Thermal correlation of the spin-½ anisotropic XY ferromagnet in a field on the three-leg ladder at T = 6

The infinite three-leg ladder has sites A, B and C in each cell (x). The bonds are A–A(1), A–B, B–B(1), B–C, C–C(1) and their translates, where a bare letter means cell 0. Each site has Pauli matrices X, Y, Z, and H is the sum of −2 XᵢXⱼ − YᵢYⱼ over bonds and −Zᵢ over sites. Bound ⟨X₁X₂⟩, where spin 1 is on A and spin 2 is on A(1), in any equilibrium state at temperature T = 6 that has all of H's symmetries.

Bounds are rounded outwards (lower ones down, upper ones up), unless marked "about". Gaps come from the printed numbers.

In equilibrium no local operator a can lower the free energy, which gives the energy–entropy balance ⟨a†[H,a]⟩/T ≥ ⟨a†a⟩ ln(⟨a†a⟩/⟨aa†⟩). The right side is convex, and so at least its tangent (1 + t)⟨a†a⟩ − c⟨aa†⟩ whenever c ≥ eᵗ.

Number the nearby sites 3 = A(−1), 4 = B, 5 = A(2), 6 = B(1). Then [H, X₁] = 2iZ₁Y₂ + 2iZ₁Y₃ + 2iZ₁Y₄ − 2iY₁ and [H, Z₁] = 4iY₁X₂ + 4iY₁X₃ − 2iX₁Y₂ − 2iX₁Y₃ + 4iY₁X₄ − 2iX₁Y₄, and so on. Symmetry, with complex conjugation, reduces the averages needed below to m₁ = ⟨X₁X₂⟩, m₂ = ⟨Y₁Y₂⟩, m₃ = ⟨Z₁Z₂⟩, m₄ = ⟨Y₁Y₄⟩, m₅ = ⟨Y₂Y₃⟩, m₆ = ⟨Y₂Y₄⟩, m₇ = ⟨X₁X₄⟩, m₈ = ⟨X₂X₃⟩, m₉ = ⟨X₂X₄⟩ and m₁₀ = ⟨Z₁⟩. Each inequality is scaled to whole numbers.

For a lower bound:
a = Z₂ − iX₁Y₂ + iY₁X₂ − Z₁ has ⟨a†a⟩ = 4 − 4m₁ − 4m₂ − 4m₃, ⟨aa†⟩ = 4 + 4m₁ + 4m₂ − 4m₃ and ⟨a†[H,a]⟩ = −24 + 40m₁ + 32m₂ + 24m₃ + 8m₄ − 8m₅ − 8m₆ + 16m₇ − 16m₈ − 16m₉, and with t = 1/8, c = 17/15 gives −119 + 471m₁ + 431m₂ + 119m₃ + 40m₄ − 40m₅ − 40m₆ + 80m₇ − 80m₈ − 80m₉ ≥ 0.
a = −iY₂ + X₁Z₂ − iY₁ + Z₁X₂ has ⟨a†a⟩ = 4 − 4m₁ + 4m₂ + 4m₃, ⟨aa†⟩ = 4 + 4m₁ + 4m₂ − 4m₃ and ⟨a†[H,a]⟩ = −16 + 32m₁ − 8m₂ − 16m₃ + 8m₄ + 8m₅ + 8m₆ + 16m₇ − 16m₈ − 16m₉ + 16m₁₀, and with t = 1/2, c = 5/3 gives −3 + 27m₁ − m₂ − 23m₃ + 2m₄ + 2m₅ + 2m₆ + 4m₇ − 4m₈ − 4m₉ + 4m₁₀ ≥ 0.
a = Z₂ − iX₁Y₂ − iY₁X₂ + Z₁ has ⟨a†a⟩ = 4 − 4m₁ + 4m₂ + 4m₃, ⟨aa†⟩ = 4 + 4m₁ − 4m₂ + 4m₃ and ⟨a†[H,a]⟩ = −8 + 24m₁ − 8m₃ + 8m₄ + 8m₅ + 8m₆ + 16m₇ − 16m₈ − 16m₉ + 16m₁₀, and with t = 1, c = 11/4 gives 5 + 69m₁ − 57m₂ + 5m₃ + 4m₄ + 4m₅ + 4m₆ + 8m₇ − 8m₈ − 8m₉ + 8m₁₀ ≥ 0.
The positive operator (1 + X₂X₄)(1 − X₁X₄) gives 1 − m₁ − m₇ + m₉ ≥ 0.
The positive operator (1 + X₂X₃)(1 + X₁X₃) gives 1 + 2m₁ + m₈ ≥ 0.
Added with weights 2, 13, 15, 325, 325, these make 448 + 2653m₁ − 6m₂ + 14m₃ + 166m₄ + 6m₅ + 6m₆ + 7m₇ − 7m₈ − 7m₉ + 172m₁₀ ≥ 0. As no m exceeds 1 in size, m₁ ≥ −839/2653, about −0.316.

For an upper bound:
a = Z₂ + iX₁Y₂ − iY₁X₂ − Z₁ has ⟨a†a⟩ = 4 + 4m₁ + 4m₂ − 4m₃, ⟨aa†⟩ = 4 − 4m₁ − 4m₂ − 4m₃ and ⟨a†[H,a]⟩ = 24 + 40m₁ + 32m₂ − 24m₃ + 8m₄ + 8m₅ + 8m₆ + 16m₇ + 16m₈ + 16m₉, and with t = 2, c = 15/2 gives 33 − 53m₁ − 55m₂ − 33m₃ + 2m₄ + 2m₅ + 2m₆ + 4m₇ + 4m₈ + 4m₉ ≥ 0.
a = −iY₂ − X₁Z₂ − iY₁ − Z₁X₂ has ⟨a†a⟩ = 4 + 4m₁ + 4m₂ − 4m₃, ⟨aa†⟩ = 4 − 4m₁ + 4m₂ + 4m₃ and ⟨a†[H,a]⟩ = 16 + 32m₁ + 24m₂ − 16m₃ + 8m₄ + 8m₅ + 8m₆ + 16m₇ + 16m₈ + 16m₉, and with t = 2, c = 15/2 gives 31 − 55m₁ + 33m₂ + 59m₃ + 2m₄ + 2m₅ + 2m₆ + 4m₇ + 4m₈ + 4m₉ ≥ 0.
a = −iY₂ − X₁Z₂ + iY₁ + Z₁X₂ has ⟨a†a⟩ = 4 + 4m₁ − 4m₂ + 4m₃, ⟨aa†⟩ = 4 − 4m₁ − 4m₂ − 4m₃ and ⟨a†[H,a]⟩ = 16 + 32m₁ − 8m₂ + 16m₃ + 8m₄ − 8m₅ − 8m₆ + 16m₇ + 16m₈ + 16m₉ + 16m₁₀, and with t = 2, c = 15/2 gives 31 − 55m₁ − 29m₂ − 59m₃ + 2m₄ − 2m₅ − 2m₆ + 4m₇ + 4m₈ + 4m₉ + 4m₁₀ ≥ 0.
Added with weights 2, 17, 16, these make 1089 − 1921m₁ − 13m₂ − 7m₃ + 70m₄ + 6m₅ + 6m₆ + 140m₇ + 140m₈ + 140m₉ + 64m₁₀ ≥ 0. As no m exceeds 1 in size, m₁ ≤ 1675/1921, about 0.872.

Imposing this for every a on k connected sites, at 12 equally spaced t up to ±1.375, with stationarity and positive density matrices on k + 1 sites, is a semidefinite program. Gaps are relative to a 14-site cluster's uncertified 0.34.
k | shapes of k sites | unknown averages | m₁ ≥ | m₁ ≤ | gap | time
1 | 2 | 11 | −0.540 | 1.000 | 453% | 0.3 s
2 | 3 | 52 | −0.048 | 0.836 | 260% | 0.5 s
3 | 5 | 324 | 0.098 | 0.691 | 174% | 12 s

At k = 3, the range is [−0.973, 0.973] without the balance inequalities, [0.039, 0.964] with only the negative t, [0.090, 0.691] with only the positive t, and [0.095, 0.778] with four t up to ±1.125. Leaving out stationarity gives [0.093, 0.695]. At other temperatures, with the t spaced to suit, it is [0.067, 0.104] at T = 24, [0.100, 0.271] at T = 12, [0.025, 0.954] at T = 3 and [−0.039, 0.969] at T = 3/2.